Three different atoms in a one-dimensional trap

Atoms A, B and C of masses 2, 2 and 1 move on a continuous line, each in a harmonic trap with ħ = ω = 1. Pairs repel by gδ(x − x′), with g(AB) = 5, g(AC) = 10 and g(BC) = 5. E is the third level of even parity of the internal motion, without the centre of mass's ½.

Bounds are rounded outwards (lower ones down, upper ones up). Gaps come from the printed numbers.

In mass-scaled coordinates this is a plane oscillator, where a pair of reduced mass μ makes a δ line of strength γ = g√μ: 5√1 = 5.0000 for AB, 10√(2/3) = 8.1650 for AC and 5√(2/3) = 4.0825 for BC. Each ordering fills a wedge of angle φ, with cos²φ = 1 × (2/3)/2² = 1/6 (65.91°) for BAC, cos²φ = 1 × (2/3)/2² = 1/6 (65.91°) for ABC and cos²φ = (2/3) × (2/3)/1² = 4/9 (48.19°) for ACB. Free levels are 1, 3, 3, 3, 5, 5, 5, 5, …, and hard cores on all three pairs give 1 + 180°/48.19° in ACB, so 3 ≤ E ≤ 4.736.

In the free states with (2, 0), (1, 1) and (0, 2) quanta along and across AB, √π V = 5.0000 × [[1, 0, 0], [0, 0, 0], [0, 0, 1/2]] + 8.1650 × [[3/8, −0.1318, 5/24], [−0.1318, 5/12, 0.3953], [5/24, 0.3953, 17/24]] + 4.0825 × [[3/8, 0.1318, 5/24], [0.1318, 5/12, −0.3953], [5/24, −0.3953, 17/24]] ≈ [[9.593, −0.538, 2.552], [−0.538, 5.103, 1.614], [2.552, 1.614, 11.175]], with eigenvalues 4.407, 8.284 and 13.180, so first order estimates 3 + 8.284/√π = 7.674, beyond even the hard-core value.

Weinstein weakens each line by letting it act on only n Hermite modes. With G their free resolvent, each negative eigenvalue of 1/γ + G(ε) is a level lifted above ε. Take ε = 3.45 and the mode exp(−x²/2), which leaves 2.95 for the motion across. On one line G = Γ(−1.225)/2Γ(−0.725) = −0.4788. Between lines √π G = Σⱼ C(2j, j) 4⁻ʲ cos²ʲφ/(2j + 1 − ε):
AB and AC: −1/2.45 − (1/12)/0.45 + (1/96)/1.55 + (5/3456)/3.55 + 0.000211/5.55 + …, so the whole series gives G = −0.3307
AB and BC: −1/2.45 − (1/12)/0.45 + (1/96)/1.55 + (5/3456)/3.55 + 0.000211/5.55 + …, so G = −0.3307
AC and BC: −1/2.45 − (2/9)/0.45 + (2/27)/1.55 + (20/729)/3.55 + (70/6561)/5.55 + …, so G = −0.4760.
On AB, AC and BC, 1/γ + G = [[0.2000 − 0.4788, −0.3307, −0.3307], [−0.3307, 0.1225 − 0.4788, −0.4760], [−0.3307, −0.4760, 0.2449 − 0.4788]], with eigenvalues −1.06, −0.0018 and 0.189. Of four free levels under 3.45, two can stay, so E ≥ 3.45. At 3.5, [[−0.206, −0.316, −0.316], [−0.316, −0.283, −0.443], [−0.316, −0.443, −0.161]] lifts one of four, too few.

Rayleigh–Ritz with polynomials in each wedge's polar coordinates gives upper bounds. Gaps are relative to the shift from 3, about 1.34.
n | trial functions | lower | upper | gap | time
1 | hard cores | 3.45 | 4.74 | 96% | 0.11 s
2 | 19 | 4.29 | 4.52 | 17% | 0.13 s
4 | 61 | 4.33678 | 4.33699 | 0.016% | 0.15 s
8 | 127 | 4.336921 | 4.336947 | 0.0019% | 0.21 s
16 | 271 | 4.3369395 | 4.3369469 | 0.00055% | 0.41 s
32 | 433 | 4.3369444 | 4.3369469 | 0.00019% | 1.1 s
So 4.3369444 ≤ E ≤ 4.3369469. Eight modes give 4.151 without AB (whose trial ⟨V⟩ is 0.025), 3.937 without AC (whose trial ⟨V⟩ is 0.120) and 3.998 without BC (whose trial ⟨V⟩ is 0.181).

The same methods enclose the other low levels of this symmetry.
level | free | bounds (lower at n = 8) | all cores hard
lowest | 1 | [3.24083, 3.24160] | 1 + 180°/65.91° ≈ 3.731 in BAC
second | 3 | [3.600838, 3.600844] | 1 + 180°/65.91° ≈ 3.731 in ABC
fourth | 3 | [5.1450, 5.1483] | 3 + 180°/65.91° ≈ 5.731 in BAC
fifth | 5 | [5.577226, 5.577247] | 3 + 180°/65.91° ≈ 5.731 in ABC
sixth | 5 | [5.923631, 5.923640] | 1 + 360°/65.91° ≈ 6.462 in BAC

Scaling all couplings:
g(AB), g(AC), g(BC) | lower at n = 16 | upper
0.5, 1, 0.5 | 3.3873194 | 3.3873246
2.5, 5, 2.5 | 4.068153 | 4.068169
10, 20, 10 | 4.5174117 | 4.5174134
50, 100, 50 | 4.6887618 | 4.6887624